Bounding an observable with 2-RDM conditions: 5 electrons in 6 orbitals of H₂B···H···CH₂CH=CH₂ with H1 1.86 Å from B and 1.13 Å from C5

The reacting complex H₂B···H···CH₂CH=CH₂, with H1 1.86 Å from B and 1.13 Å from C5, in a straight line. Bond lengths in Å: B–H3 1.16. We keep 5 electrons in 6 localized ROHF/6-31G orbitals of the doublet, and freeze the other 26. Filled in the mean field: 1 = σ(H1–C5), 2 = σ(B–H3). Half filled: 3 = sp(B). Empty: 4 = p(B), 5 = σ*(B–H3), 6 = σ*(H1–C5).

H = Σ h_pq E_pq + ½ Σ (pq|rs)(E_pq E_rs − δ_qr E_ps), where E_pq = a_p†a_q + b_p†b_q, and a and b annihilate up and down electrons. Our bounds are for this finite model, defined by these rounded integrals, with h_pq = h_qp, (pq|rs) = (qp|rs) = (rs|pq) and all others zero. Repulsion integrals under 6 were replaced by their mean field. All energies are in millihartree.
h11 = −2002, h22 = −1986, h33 = −1656, h44 = −1529, h55 = −1156, h66 = −1108, h12 = −29, h13 = −66, h15 = −12, h16 = −137, h23 = −60, h25 = −58, h26 = 20, h35 = −42, h36 = 19, h45 = 1, h46 = 2, h56 = 30
(11|11) = 646, (11|22) = 200, (11|33) = 323, (11|44) = 232, (11|55) = 207, (11|66) = 617, (22|22) = 628, (22|33) = 372, (22|44) = 411, (22|55) = 585, (22|66) = 219, (33|33) = 481, (33|44) = 417, (33|55) = 385, (33|66) = 342, (44|44) = 481, (44|55) = 415, (44|66) = 252, (55|55) = 590, (55|66) = 227, (66|66) = 635
(13|13) = 40, (16|16) = 150, (23|23) = 31, (24|24) = 39, (25|25) = 136, (34|34) = 39, (35|35) = 32, (36|36) = 43, (45|45) = 28
(11|13) = −66, (11|16) = 43, (11|23) = 26, (11|25) = 24, (11|35) = −7, (11|36) = 64, (11|56) = −6, (22|13) = 41, (22|15) = 6, (22|16) = 21, (22|23) = −26, (22|25) = −48, (22|26) = −8, (22|35) = 42, (22|36) = −60, (33|12) = 7, (33|13) = 50, (33|16) = 37, (33|23) = 33, (33|25) = 64, (33|26) = −12, (33|35) = −9, (33|36) = −55, (44|13) = 48, (44|16) = 28, (44|23) = 13, (44|25) = 72, (44|26) = −10, (44|35) = −6, (44|36) = −66, (55|13) = 43, (55|16) = 22, (55|23) = −27, (55|25) = −56, (55|26) = −6, (55|35) = 30, (55|36) = −63, (66|13) = −50, (66|16) = 60, (66|23) = 27, (66|25) = 30, (66|35) = −7, (66|36) = 57
(13|16) = 35, (13|25) = 10, (13|36) = −32, (14|34) = 8, (15|35) = 6, (16|23) = 6, (16|36) = −25, (23|25) = 29, (23|26) = −9, (23|35) = 10, (23|56) = −6, (24|34) = 20, (24|45) = 29, (24|46) = −7, (25|35) = −26, (25|36) = −16, (26|35) = −6, (34|45) = 12, (34|46) = −12, (35|56) = −9

We want two-sided bounds on A = n4 + n5 + n6, the number of electrons excited into p(B), σ*(B–H3) and σ*(H1–C5), in the lowest doublet. Which conditions matter for it? The variational 2-RDM (two-electron reduced density matrix) lower bound, or bootstrap, is a semidefinite program. Its unknowns are the one- and two-body moments (expectation values), and it minimizes ⟨H⟩ under conditions that the true state meets. The moments that it finds, the minimizer, need not be those of any state. They can be taken real, and averaged over spin rotations. For an open shell, averaging over rotations makes the program smaller but the bound weaker. We start with the sum rules ⟨N⟩ = 5, ⟨E_pq N⟩ = 5⟨E_pq⟩ and ⟨S²⟩ = ¾, and with ⟨O†O⟩ ≥ 0 for every O that removes two electrons (the P condition), adds two (Q) or moves one (G). To bound A, we minimize ⟨A⟩ or ⟨−A⟩ instead, with the ceiling ⟨H⟩ ≤ −6269.15, which is just above the energy of CI in the configurations 221000, 021002, 201020, 121001, 210200, 201200, 022001, 202010, 210020, 211010, 120002 and 210011. We build several such CI states with the help of the exact eigenvector, and pick one with a small error. At each step we try further conditions, going on to larger ones, up to a limit, if none gains much. We shortlist them by their results, and from that list keep the cheapest that narrows the range at least two thirds as much as the best. Tables also give the gain in the energy bound.

For orbital 1, say, α1 = a1†a1, β1 = b1†b1, α1′ = 1 − α1, n1 = E11, m1 = 2 − n1, q1 = n1 − 1, S1 is its spin, and z1, s1 and d1 project on zero, single and double occupation. A configuration lists the number of electrons in each orbital. We compare with a trial state, here the lowest doublet eigenvector, at −6269.866. Its main configurations, with their weights rounded down, are 221000 97.8%, 021002 0.64%, 201020 0.63%, 121001 0.22%, 210200 0.22%, 201200 0.13%. Numbers are computed in floating point unless they are called proved. Proved bounds are rounded outwards. Unproved energies and gains can be off by 1 in their last digit, as we round them so that they add up. Working uses the printed numbers, an expectation value given without working uses the unrounded moments, and a 0 may be a small number rounded.

The trial state has ⟨A⟩ = 0.0393. Adding λA to H, made Hermitian, would change its energy by λ⟨A⟩ − ½χλ² to second order, with χ = 0.127 per hartree. So actual states with a small extra energy g can shift ⟨A⟩ by about √(2χg). P, Q and G bound the energy by −6274.119, which is g = 4.969 below the ceiling, and that suggests a range of ±0.0355. Diagonalizing H + λA for all λ shows that actual doublet states within that g shift it by −0.0260 and +0.1172 at most.

Step 1. The range is 0.0182 to 0.2331, a width of 0.2149. We always look at the end that is further from the trial state's value. Here that is the upper end, the minimizer of ⟨−A⟩. We show a few of the moments, rounded, in units of 10⁻⁴. We mostly pick ones that differ a lot from the trial state's, or that A or a test below depends on.
moment | meaning | trial state | minimizer
n4 | electrons in p(B) | 75 | 1905
n5 | electrons in σ*(B–H3) | 150 | 222
n6 | electrons in σ*(H1–C5) | 169 | 204
q3 | excess electrons in sp(B) | −15 | −1760
z2 | σ(B–H3) empty | 86 | 152
m2n4 | holes in σ(B–H3) times electrons in p(B) | 102 | 431
E32 | an electron from σ(B–H3) to sp(B) | 57 | 415
Against the trial state, the minimizer changes the terms of H that move no electrons by +23.03. Among the others, it saves most on moving an electron from σ(B–H3) to sp(B) (−3.56), then a pair from σ(B–H3) to σ*(B–H3) (−3.17), then a pair from σ(H1–C5) to σ*(H1–C5) (−2.56).

To find the numbered tests, we scan thousands of simple inequalities at the minimizer, and pick a few that it breaks, favouring short ones with a large estimated gain. For contrast, we sometimes add one that it meets.

(1) X = n4 + n5 − m2, the electrons in σ(B–H3), p(B) and σ*(B–H3) less 2, takes integer values, so X² ≥ X.
⟨X⟩ = ⟨n4 + n5 − m2⟩ = 1905 + 222 − 331 = 1796
⟨X²⟩ = ⟨m2 + n4 + n5 + 2 z2 + 2 d4 + 2 d5 − 2 m2n4 − 2 m2n5 + 2 n4n5⟩ = 331 + 1905 + 222 + 2(152) + 2(73) + 2(100) − 2(431) − 2(439) + 2(115) = 1598
⟨½X(X − 1)⟩ = ½(1598) − ½(1796) = −99, which is impossible. The trial state gives 8.6.

(2) W = 2 S2·S3 + S2·S4 vanishes unless σ(B–H3) has an unpaired electron. If only orbital 3 has one too, W ≥ −3/2, and if only 4 has, W ≥ −¾. If both have, W is ¾ in the quartet and −¾ ± ½√3 in the doublets. So, rounding down, W ≥ −(13/8) s2.
⟨(13/8) s2 + 2 S2·S3 + S2·S4⟩ = (13/8)(27) + 2(−56) + (−38) ≈ −106, which is impossible. The trial state gives 49.

(3) X = α4 + β5 − α2′ takes integer values, so X(X − 1) ≥ 0.
⟨½X(X − 1)⟩ = ⟨α2′ − α2′α4 − α2′β5 + α4β5⟩ = 165 − 120 − 109 + 26 = −38, which is impossible. The trial state gives 5.1.

Erdahl's T1 condition is ⟨O†O + OO†⟩ ≥ 0 for any sum O of products of three annihilators. The three-body terms cancel. T2 is like T1, but for products of a creator followed by two annihilators. Braces limit O to some orbitals. Three sets in braces give the orbitals for each of O's three factors. Doublet or quartet limits O to that spin. We can ask that a few orbitals have a positive reduced density matrix, with only the electron numbers and spins that the other orbitals can complete. Its higher moments are new unknowns, shared with any other condition on those orbitals. The Brillouin conditions are ⟨[H, E_pq]⟩ = 0, which holds in any eigenstate.
A condition's cost is its number of Lagrange multipliers: one for an equation or inequality, and r(r + 1)/2 for each spin block with r rows, which makes 2034 for P, Q and G.
To search for good orbitals for a type of condition, we estimate the gains of many choices for the end that we look at, solve with up to three of the most promising, and list the best for that end. Other candidates may just take the orbitals of a numbered test. In all we solve with 16 conditions, and list 10.
condition | cost | energy gain | least ⟨A⟩ | greatest ⟨A⟩ | width
(3) alone | 1 | 0.240 | 0.0182 | 0.2192 | 0.2010
(2) alone | 1 | 0.003 | 0.0182 | 0.2279 | 0.2097
Brillouin conditions | 15 | 0.000 | 0.0182 | 0.2331 | 0.2149
(1) for every choice of orbitals | 20 | 0.056 | 0.0182 | 0.2200 | 0.2018
quartet T2 on {1,3,6} | 45 | 0.463 | 0.0188 | 0.2129 | 0.1941
(3) for every choice of orbitals | 60 | 0.416 | 0.0182 | 0.2153 | 0.1971
density matrix of {2,3,4} | 104 | 0.627 | 0.0184 | 0.2072 | 0.1888
T1 on {1,2}{3,5}{4,6} | 172 | 0.514 | 0.0182 | 0.1971 | 0.1789
density matrices of {1,3,6} and {2,3,5} | 208 | 2.088 | 0.0215 | 0.1436 | 0.1221
T2 on {1,2,3}†{1}{1,2,3,6} | 276 | 0.261 | 0.0184 | 0.2148 | 0.1964
The Brillouin conditions close 0% of the energy gap, and 0% of the range. We keep the density matrices of {1,3,6} and {2,3,5}.

Step 2. We look at the upper end, the minimizer of ⟨−A⟩.
moment | meaning | trial state | minimizer
n4 | electrons in p(B) | 75 | 1050
n5 | electrons in σ*(B–H3) | 150 | 199
n6 | electrons in σ*(H1–C5) | 169 | 187
q3 | excess electrons in sp(B) | −15 | −938
m1m2 | holes in σ(H1–C5) times holes in σ(B–H3) | 5 | 222

(4) X = α2′ + α6 + β6 − α1′ − β1′ takes integer values, so X(X − 1) ≥ 0.
⟨½X(X − 1)⟩ = ⟨α1′ + β1′ + α1′β1′ − α1′α2′ − β1′α2′ − α1′α6 − β1′α6 − α1′β6 − β1′β6 + α2′α6 + α2′β6 + α6β6⟩ = 103 + 103 + 88 − 56 − 55 − 85 − 88 − 88 − 85 + 28 + 36 + 77 = −22, which is impossible. The trial state gives 10.5.

(5) Let T = S2 + S4, the spin of σ(B–H3) and p(B), and R = S − T. They must couple to spin ½, so T·S = ½(S² + T² − R²) is 0 if T² = 0, and otherwise has these ranges: T² = ¾, −¼ to ¾; T² = 2, −½ to 1. So T² − T·S ≥ 0.
⟨T·R⟩ = ⟨S1·S2 + S2·S3 + S2·S5 + S2·S6 + S1·S4 + S3·S4 + S4·S5 + S4·S6⟩ = 1 + (−23) + 0 + 11 + 17 + 14 + 7 + 7 = 34
With T·S = T² + T·R, ⟨T² − T·S⟩ = ⟨−T·R⟩ = −34, which is impossible. The trial state gives 1.5.

T2′ extends T2 by letting each of its two squares add its own single annihilators, on any of the same orbitals, to O.
We solve with 24 conditions, and list 10. From a long list like this one we also drop some at random, but never the best of all for that end.
condition | cost | energy gain | least ⟨A⟩ | greatest ⟨A⟩ | width
(5) alone | 1 | 0.031 | 0.0215 | 0.1417 | 0.1202
(5) for every choice of orbitals | 15 | 0.167 | 0.0216 | 0.1408 | 0.1192
Brillouin conditions | 15 | 0.030 | 0.0216 | 0.1428 | 0.1212
(4) for every choice of orbitals | 60 | 0.032 | 0.0215 | 0.1404 | 0.1189
density matrix of {1,2,6} | 104 | 0.226 | 0.0218 | 0.1321 | 0.1103
density matrix of {2,3,4} | 104 | 0.383 | 0.0219 | 0.1290 | 0.1071
T2 on {2,3}†{1,2}{3,5,6} | 378 | 0.265 | 0.0219 | 0.1325 | 0.1106
density matrix of {2,3,4,5} | 846 | 0.830 | 0.0224 | 0.1032 | 0.0808
T1 on {2,3,4,5,6} | 875 | 0.714 | 0.0229 | 0.1180 | 0.0951
T2′ on {1,2,3}†{1,6}{1,2,3,6} | 1110 | 0.417 | 0.0221 | 0.1265 | 0.1044
We keep the density matrix of {2,3,4,5}.

Step 3. We look at the upper end, the minimizer of ⟨−A⟩.
moment | meaning | trial state | minimizer
n4 | electrons in p(B) | 75 | 662
n5 | electrons in σ*(B–H3) | 150 | 182
n6 | electrons in σ*(H1–C5) | 169 | 188
q3 | excess electrons in sp(B) | −15 | −547
E51E35 | electrons from σ(H1–C5) to σ*(B–H3) and from σ*(B–H3) to sp(B) | −2 | −49

(6) Let T = S4 + S5 + S6, the spin of p(B), σ*(B–H3) and σ*(H1–C5), and X = s4 − s5 − s6. If just 4 is singly occupied, X = 1 and a spin is left over, so T² ≥ ¾. Otherwise X ≤ 0. So T² ≥ ¾X.
⟨T² − ¾X⟩ = ⟨(3/2) s5 + (3/2) s6 + 2 S4·S5 + 2 S4·S6 + 2 S5·S6⟩ = (3/2)(20) + (3/2)(33) + 2(−1) + 2(−28) + 2(2) = 25.5, so it holds. The trial state gives 64.

(7) This tests the amplitude for moving an electron from σ(H1–C5) to σ(B–H3) with the T2 operators u = b1†a1a3, v = b5†a1a5 and w = b1†a2a3, writing (u,v) for ⟨u†v + vu†⟩.
(u,u) = ⟨α1β1′α3 + α1′β1α3′⟩ = ⟨α1′ − α1′β1′ − α1′α3 + β1′α3⟩ = 100 − 85 − 56 + 48 = 7
(v,v) = ⟨α1α5β5′ + α1′α5′β5⟩ = ⟨α5 − α1′α5 + α1′β5 − α5β5⟩ = 91 − 32 + 34 − 81 = 12
(w,w) = ⟨β1′α2α3 + β1α2′α3′⟩ = ⟨α2′ − β1′α2′ + β1′α3 − α2′α3⟩ = 143 − 61 + 48 − 66 = 64
(u,v) = ⟨−a3†b5†b1a5⟩ = 11
(u,w) = ⟨−a2†a1 + a2†a1β1′ + a2†a1α3⟩ = −11 + (−3) + (−12) = −26
(v,w) = 0
For O = 4u − 2v + w, (O,O) = 16(7) + 4(12) + 64 − 16(11) + 8(−26) − 4(0) = −160, which is impossible. The trial state gives 229.

(8) The spin of p(B) can couple to σ(H1–C5) only while that holds one electron, and S1·S4 is −¾ in a singlet and ¼ in a triplet. So S1·S4 ≤ ¼ s1.
⟨¼ s1 − S1·S4⟩ = ¼(30) − 21 = −13.5, which is impossible. The trial state gives 7.1.

We solve with 26 conditions, and list 10.
condition | cost | energy gain | least ⟨A⟩ | greatest ⟨A⟩ | width
(7) alone | 1 | 0.006 | 0.0225 | 0.1028 | 0.0803
(8) alone | 1 | 0.000 | 0.0224 | 0.1030 | 0.0806
(6) alone | 1 | 0.000 | 0.0224 | 0.1032 | 0.0808
Brillouin conditions | 15 | 0.012 | 0.0225 | 0.1028 | 0.0803
density matrix of {1,4} | 15 | 0.001 | 0.0224 | 0.1030 | 0.0806
T2 on {1,5}†{1,2}{3,5} | 172 | 0.008 | 0.0225 | 0.1026 | 0.0801
T1 on {1,2,5}{3,5,6}{1,2,5,6} | 616 | 0.244 | 0.0233 | 0.0961 | 0.0728
density matrix of {1,2,3,6} | 846 | 0.772 | 0.0251 | 0.0773 | 0.0522
T1 on {1,2,3,5,6} | 875 | 0.412 | 0.0241 | 0.0936 | 0.0695
quartet T2 on {1,2,3,5,6} | 1275 | 0.515 | 0.0243 | 0.0910 | 0.0667
We keep the density matrix of {1,2,3,6}.

For comparison, we add whole conditions to P, Q and G in place of ours.
condition | cost | energy gap | width | width with the Brillouin conditions too
all of T1 | 2695 | 1.659 | 0.1021 | 0.1021
all of T2′ | 30201 | 0.053 | 0.0367 | 0.0367

For the member of the multiplet with Sz = S, which S₊ annihilates, instead of the average over rotations, P, Q and G alone would cost 5772 and leave an energy gap of 1.064.

For the conditions that we kept, the Lagrange multipliers write A and −A as constants plus terms with nonnegative expectation values (sum-of-squares certificates, too long to print). Rounding them and the trial state, checking in exact arithmetic and rounding the result outwards proves 0.0250 ≤ ⟨A⟩ ≤ 0.0774.